Two-electron density-matrix bounds for triplet H₂AlP with Al–H at 2.7 Å, (8e, 8o)

The model geometry, chosen for the triplet, is planar C2v, with these bond lengths in Å: Al–P 2.34; each Al–H 1.59. Angle: H1–Al–H2 120°. From there Al–H1 and Al–H2 are set to 2.7 Å, the pieces moving rigidly. H is the Coulomb Hamiltonian of 8 electrons in the 8 natural orbitals of a ³A₂ CASSCF/cc-pVDZ solution, with 11 inner orbitals (7 a₁, 2 b₁, 2 b₂) kept full. This finite model is defined by its integrals in double precision, and its lower bounds say nothing about the continuum.

Orbitals (C2v labels; main atomic weights; outer means beyond the valence shells):
1 (a₁): on P; P 3s 47%, P 3p 40%
2 (a₁): σ(Al–H); H 1s 40%, Al 3s 33%
3 (b₂): σ(Al–H); H 1s 65%, Al 3p 32%
4 (b₂): P 3p
5 (b₁): P 3pπ
6 (a₁): σ*(Al–H); H 1s 59%, Al 3s 26%
7 (b₂): σ*(Al–H); Al 3p 63%, H 1s 29%
8 (b₁): outer P d

The determinant Φ with occupations |22211000⟩ and unpaired spins up lies at −583.5663 hartree. E is H's lowest triplet eigenvalue, in millihartree (mEh) from there, and −E will be called the correlation energy. How closely does each positivity condition bound E, and what does it forbid?

Energy bounds are rounded outwards (lower ones down, upper ones up). The gaps and percentages that follow come from the printed numbers, and are rounded down where marked ≥.

⟨H⟩ is linear in the one- and two-electron density matrices (the moments), so its minimum under conditions that every state obeys is a lower bound, here certified in interval arithmetic. The minimizing moments are called the optimum. With annihilators a, occupations n = a†a and their total N, ⟨B†B⟩ ≥ 0 for any linear combination B of monomials aa (D), a†a† (Q) or a†a (G). For aaa (T1) or a†aa (T2), the three-electron terms cancel in ⟨B†B + BB†⟩ ≥ 0. With S_z = S = 1, the sum rules are ⟨X(N↑ − 5)⟩ = ⟨X(N↓ − 3)⟩ = ⟨XS₊⟩ = 0 for X = 1 or a†a. They fix 10 ↑↑, 15 ↑↓ and 3 ↓↓ electron pairs, and 3, 15 and 10 hole pairs. The 840 distinct moments fill blocks of these sizes.
operators | A₁ | A₂ | B₁ | B₂
D, Q, ΔS_z = 0 | 22 | 12 | 12 | 18
D, Q, ΔS_z = ±1 | 7 | 6 | 6 | 9
G, ΔS_z = 0 | 44 | 24 | 24 | 36
G, ΔS_z = ±1 | 22 | 12 | 12 | 18
T1, ΔS_z = ±1/2 | 60 | 54 | 50 | 60
T1, ΔS_z = ±3/2 | 13 | 18 | 12 | 13
T2, ΔS_z = ±1/2 | 204 | 162 | 166 | 204
T2, ΔS_z = ±3/2 | 60 | 54 | 50 | 60

H couples Φ by V = 99 mEh to a function with occupations |22011200⟩ that lies Δ = 303 above it, so those two alone reach about Δ/2 − √(V² + Δ²/4) = −29. Full CI (588 ³A₂ functions) gives a state Ψ with the leading weights |22211000⟩ 0.776, |22011200⟩ 0.084, |21111110⟩ 0.068, |20211200⟩ 0.018, |21121100⟩ 0.0080, |22101200⟩ 0.0069 and occupations 1.983, 1.853, 1.712, 1.004, 1.003, 0.319, 0.115, 0.012. Ψ proves E ≤ −105.967 and is numerically exact, so a lower bound's gap to that is its own slack. Among cheaper upper bounds, CISD (88 functions) gives −96.5, CISDT (287 functions) gives −98.8 and CISDTQ (499 functions) gives −105.835, with excitations counted by orbital occupations.

In the ladder, Pauli caps each spin orbital at one electron. An eigenvalue is the least value of a condition's mean square over B with coefficients of norm 1, and the last column has those below −10⁻⁵ of the next two conditions, at each optimum.
conditions | E ≥ | gap | gap over −E | seconds | eigenvalues
D | −2624 | 2518.033 | 2376% | 0.3 | Q −3.0, G −12
D+Pauli | −2145 | 2039.033 | 1924% | 0.3 | Q −1.0, G −5.2
DQ | −556 | 450.033 | 425% | 0.4 | G −2.2, T1 −0.39
DG | −118.00 | 12.033 | 11% | 0.5 | Q −0.061, T1 −0.066
DQG | −112.63 | 6.663 | 6.3% | 0.6 | T1 −0.016, T2 −0.020
DQG+T1 | −108.01 | 2.043 | 1.9% | 1.2 | T2 −0.0026
DQG+T2 | −106.183 | 0.216 | 0.20% | 10 | T1 −0.00013
DQG+T1+T2 | −106.173 | 0.206 | 0.19% | 11 | –

D alone lets orbital 1 [on P] hold 3.89 electrons, and Pauli closes 19% of the D gap.

The D+Pauli optimum violates Q, for example on orbitals 1 [on P] and 2 [σ(Al–H)]. For B = a†₁↑a†₂↑, B†B = (1−n₁↑)(1−n₂↑) = 1 − n₁↑ − n₂↑ + n₁↑n₂↑ has the mean 0.001 in Ψ, but −0.879 in that optimum. In all, Q closes 78% of the D+Pauli gap. Imposing this inequality alone gains next to nothing. All of Q on these 2 orbitals gives E ≥ −1945, or 13% of the gain from Q.

The DQ optimum violates G, for example on orbitals 3 [σ(Al–H)] and 8 [outer P d]. For B = a†₃↑a₈↓, B†B = (1−n₃↑)n₈↓ = n₈↓ − n₃↑n₈↓ has the rounded mean 0.000 in Ψ, but −0.717 in that optimum. In all, G closes 99% of the DQ gap. Imposing this inequality alone gains next to nothing. All of G on these 2 orbitals gains next to nothing.

The DG optimum violates Q, for example on orbitals 3 [σ(Al–H)] and 6 [σ*(Al–H)]. Take B₁ = a†₆↑a†₆↓ and B₂ = a†₃↑a†₃↓.
rounded mean of | Ψ | DG
B₁†B₁ = (1−n₆↑)(1−n₆↓) = 1 − n₆↑ − n₆↓ + n₆↑n₆↓ | 0.799 | 0.750
B₂†B₂ = (1−n₃↑)(1−n₃↓) = 1 − n₃↑ − n₃↓ + n₃↑n₃↓ | 0.099 | 0.058
B₁†B₂ = a₆↓a₆↑a†₃↑a†₃↓ = a†₃↑a†₃↓a₆↓a₆↑ | −0.264 | −0.235
In the last column the cross term's size exceeds the Cauchy–Schwarz limit √(0.750×0.058) = 0.209. For B = B₁ + 3B₂, ⟨B†B⟩ = 0.750 + 9×0.058 − 6×0.235 = −0.138, against 0.106 in Ψ. In all, Q closes 45% of the DG gap. Imposing this 2×2 block alone gives E ≥ −117.96, or 0.7% of the gain from Q. All of Q on these 2 orbitals gives E ≥ −117.96, or 0.7% of that gain.

The DQG optimum violates T1, for example on orbitals 1 [on P], 2 [σ(Al–H)] and 8 [outer P d]. For B = a₈↑a₂↓a₁↑ (braces are anticommutators), {B†, B} = n₁↑n₂↓n₈↑ + (1−n₁↑)(1−n₂↓)(1−n₈↑) = 1 − n₁↑ − n₂↓ − n₈↑ + n₁↑n₂↓ + n₁↑n₈↑ + n₂↓n₈↑ has the mean 0.002 in Ψ, but −0.005 in that optimum. In all, T1 closes 69% of the DQG gap. Imposing this inequality alone gives E ≥ −112.57, or 1.3% of the gain from T1. All of T1 on these 3 orbitals gives E ≥ −112.55, or 1.7% of that gain.

The DQG optimum violates T2, for example on orbitals 1 [on P], 3 [σ(Al–H)] and 8 [outer P d]. For B = a†₃↓a₈↑a₁↑, {B†, B} = n₁↑(1−n₃↓)n₈↑ + (1−n₁↑)n₃↓(1−n₈↑) = n₃↓ − n₁↑n₃↓ + n₁↑n₈↑ − n₃↓n₈↑ has the mean 0.001 in Ψ, but −0.005 in that optimum. In all, T2 closes 97% of the DQG gap. Imposing this inequality alone gives E ≥ −112.60, or 0.5% of the gain from T2. All of T2 on these 3 orbitals gives E ≥ −112.59, or 0.6% of that gain.

The DQG+T1 optimum violates T2, for example on orbitals 1 [on P] and 6 [σ*(Al–H)]. For B = a†₁↑a₆↓a₁↓, {B†, B} = (1−n₁↑)n₁↓n₆↓ + n₁↑(1−n₁↓)(1−n₆↓) = n₁↑ − n₁↑n₁↓ − n₁↑n₆↓ + n₁↓n₆↓ has the mean 0.00097 in Ψ, but −0.00007 in that optimum. In all, T2 closes 90% of the DQG+T1 gap. Imposing this inequality alone gains next to nothing. All of T2 on these 2 orbitals gains next to nothing.

The optima's moments, here and above, are uncertified. In this selection, n with no arrow counts both spins, and S is an orbital's spin.
rounded mean of | Ψ | DQG+T1+T2 | DQG+T1 | DQG | DQ
n₁ | 1.983 | 1.982 | 1.978 | 1.972 | 1.024
n₂ | 1.853 | 1.852 | 1.846 | 1.841 | 1.001
n₃ | 1.712 | 1.711 | 1.706 | 1.691 | 1.006
n₄ | 1.004 | 1.005 | 1.009 | 1.015 | 1.014
n₅ | 1.003 | 1.003 | 1.004 | 1.009 | 1.003
n₆ | 0.319 | 0.320 | 0.327 | 0.336 | 0.996
n₇ | 0.115 | 0.115 | 0.115 | 0.119 | 0.980
n₈ | 0.012 | 0.012 | 0.013 | 0.017 | 0.975
a†₆↑a†₆↓a₃↓a₃↑ | −0.264 | −0.262 | −0.258 | −0.257 | −0.007
a†₆↑a†₆↓a₂↓a₂↑ | −0.125 | −0.126 | −0.127 | −0.135 | 0.052
a†₇↑a†₇↓a₂↓a₂↑ | −0.090 | −0.089 | −0.090 | −0.106 | 0.033
S₄·S₅ | 0.241 | 0.241 | 0.237 | 0.233 | 0.011
S₂·S₃ | −0.055 | −0.054 | −0.054 | −0.048 | 0.088

So −106.173 ≤ E ≤ −105.967. CISD provably holds at least 96.5/112.63 ≥ 85.6% of the correlation energy by DQG, and 96.5/106.173 ≥ 90.8% by DQG+T1+T2.